Consistent marginals for the spin-(1, ½) Ising chain with a field along z

Each cell n ∈ ℤ has spins aₙ and bₙ of lengths 1 and ½ (ħ = 1), and

H = Σₙ [−aˣₙbˣₙ − bˣₙaˣₙ₊₁ − 0.5 (aᶻₙ + bᶻₙ)].

Bound the ground-state energy per cell, e, by requiring a cluster's density matrix to look translation invariant.

Gaps and percentages come from the printed, rounded numbers, unless stated otherwise.

On the consecutive sites a₁, b₁, a₂, b₂, a₃ (written a₁…a₃), sharing each term equally among its copies gives

K = −(1/2) (aˣ₁bˣ₁ + aˣ₂bˣ₂ + bˣ₁aˣ₂ + bˣ₂aˣ₃) − (1/6) (aᶻ₁ + aᶻ₂ + aᶻ₃) − (1/4) (bᶻ₁ + bᶻ₂),

whose translates add up to H. The sectors of K begin at −1.16712 for even parity of the number of steps down from all spins up and −1.164 for odd. So e ≥ −1.1672 (bounds are verified and rounded outwards). Averaged over translations, the true state has the same reduced density matrix (marginal) on a₁b₁a₂ and a₂b₂a₃, and minimizing ⟨K⟩ under that condition raises the bound to −1.1560. To see what matters, each row below requires one more operator to have the same mean on all its copies in the cluster. Each was picked for its gain and simplicity, from up to 13 tried at that step.

operator | copies' means in the previous optimal density matrix | e ≥ | part of the full gain so far | lost if only this row is dropped (from unrounded values)
aᶻₙ | 0.60, 0.36, 0.60 | −1.1568 | 93% | 11%
aʸₙbʸₙ | −0.038, −0.026 | −1.1566 | 95% | under 0.1%
aᶻₙbᶻₙ(aᶻₙ₊₁)² | 0.082, 0.091 | −1.1565 | 96% | 0.2%
bˣₙaˣₙ₊₁ | 0.417, 0.421 | −1.1564 | 96% | 3%
aˣₙbˣₙ | 0.420, 0.417 | −1.1562 | 98% | 2%

The multipliers of these conditions add terms that cancel between translates. Rounded, they give the certificate

K′ = −0.32 aˣ₁bˣ₁ − 0.68 aˣ₂bˣ₂ − 0.68 bˣ₁aˣ₂ − 0.32 bˣ₂aˣ₃ − 0.08 aᶻ₁ − 0.34 aᶻ₂ − 0.08 aᶻ₃ − 0.25 bᶻ₁ − 0.25 bᶻ₂ − 0.02 aᶻ₁bᶻ₁(aᶻ₂)² + 0.02 aᶻ₂bᶻ₂(aᶻ₃)².

The multiplier of aʸₙbʸₙ rounds to zero. The sectors of K′ begin at −1.15621 for even parity and −1.154 for odd. So e ≥ −1.1563. The last row's −1.1562 uses the multipliers before rounding, and the full −1.1560 uses all the conditions, in separate certificates.

Matrix-product states of bond dimension χ give e ≤ −1.15469 (χ = 2 to 32). The best product state found has −1.15244, so the correlation energy is about 0.00225. The table's three lower bounds impose no condition, equal means for the terms of H, and equal marginals. The gap from the third to −1.15469 is given relative to the correlation energy.

best cluster tried of each length | states | no condition | terms of H | marginals | gap | time
a₁b₁a₂ | 18 | −1.166 | −1.166 | −1.166 | 503% | 0.03 s
a₁…b₂ | 36 | −1.195 | −1.1588 | −1.1588 | 183% | 0.03 s
a₁…a₃ | 108 | −1.1672 | −1.1563 | −1.1560 | 58% | 0.1 s
a₁…b₃ | 216 | −1.177 | −1.15542 | −1.15528 | 26% | 0.4 s
b₁…b₄ | 432 | −1.1606 | −1.15509 | −1.15497 | 12% | 6 s

Hence −1.15497 ≤ e ≤ −1.15469. The lower bound comes from the marginals on b₁…b₄, by a separate certificate that is not printed. On b₁…b₄, operators outside H close 30% of the gap left at −1.15509.

uncertified mean | optimum on 5 spins | on 7 | trial state
aˣₙbˣₙ | 0.420 | 0.422 | 0.423
bˣₙaˣₙ₊₁ | 0.420 | 0.422 | 0.423
aᶻₙ | 0.483 | 0.474 | 0.471
bᶻₙ | 0.150 | 0.147 | 0.145
aʸₙbʸₙ | −0.026 | −0.020 | −0.018
aᶻₙbᶻₙ(aᶻₙ₊₁)² | 0.078 | 0.063 | 0.057

The optimum has entropy under 0.01 bits on a₁…a₃ but 1.00 on a₁b₁a₂, a drop that no translation-invariant state can have. On b₁…b₄ the drop is 1.0 bits.

With coefficient g on O = aᶻₙ + bᶻₙ, equal marginals within a₁…b₃ and freshly optimized trial states with χ ≤ 16 give:

g | e ≥ | e ≤ | product state | gap | ⟨O⟩ at the optimum | in the trial state
−0.25 | −1.038927 | −1.038924 | −1.038798 | 2.4% | 0.310 | 0.310
−0.5 | −1.15528 | −1.15469 | −1.15244 | 26% | 0.625 | 0.616
−0.75 | −1.3579 | −1.3492 | −1.3350 | 61% | 1.007 | 0.957
−1 | −1.6493 | −1.6435 | −1.5811 | 9.3% | 1.286 | 1.311
−1.5 | −2.33904 | −2.33828 | −2.25000 | 0.86% | 1.431 | 1.434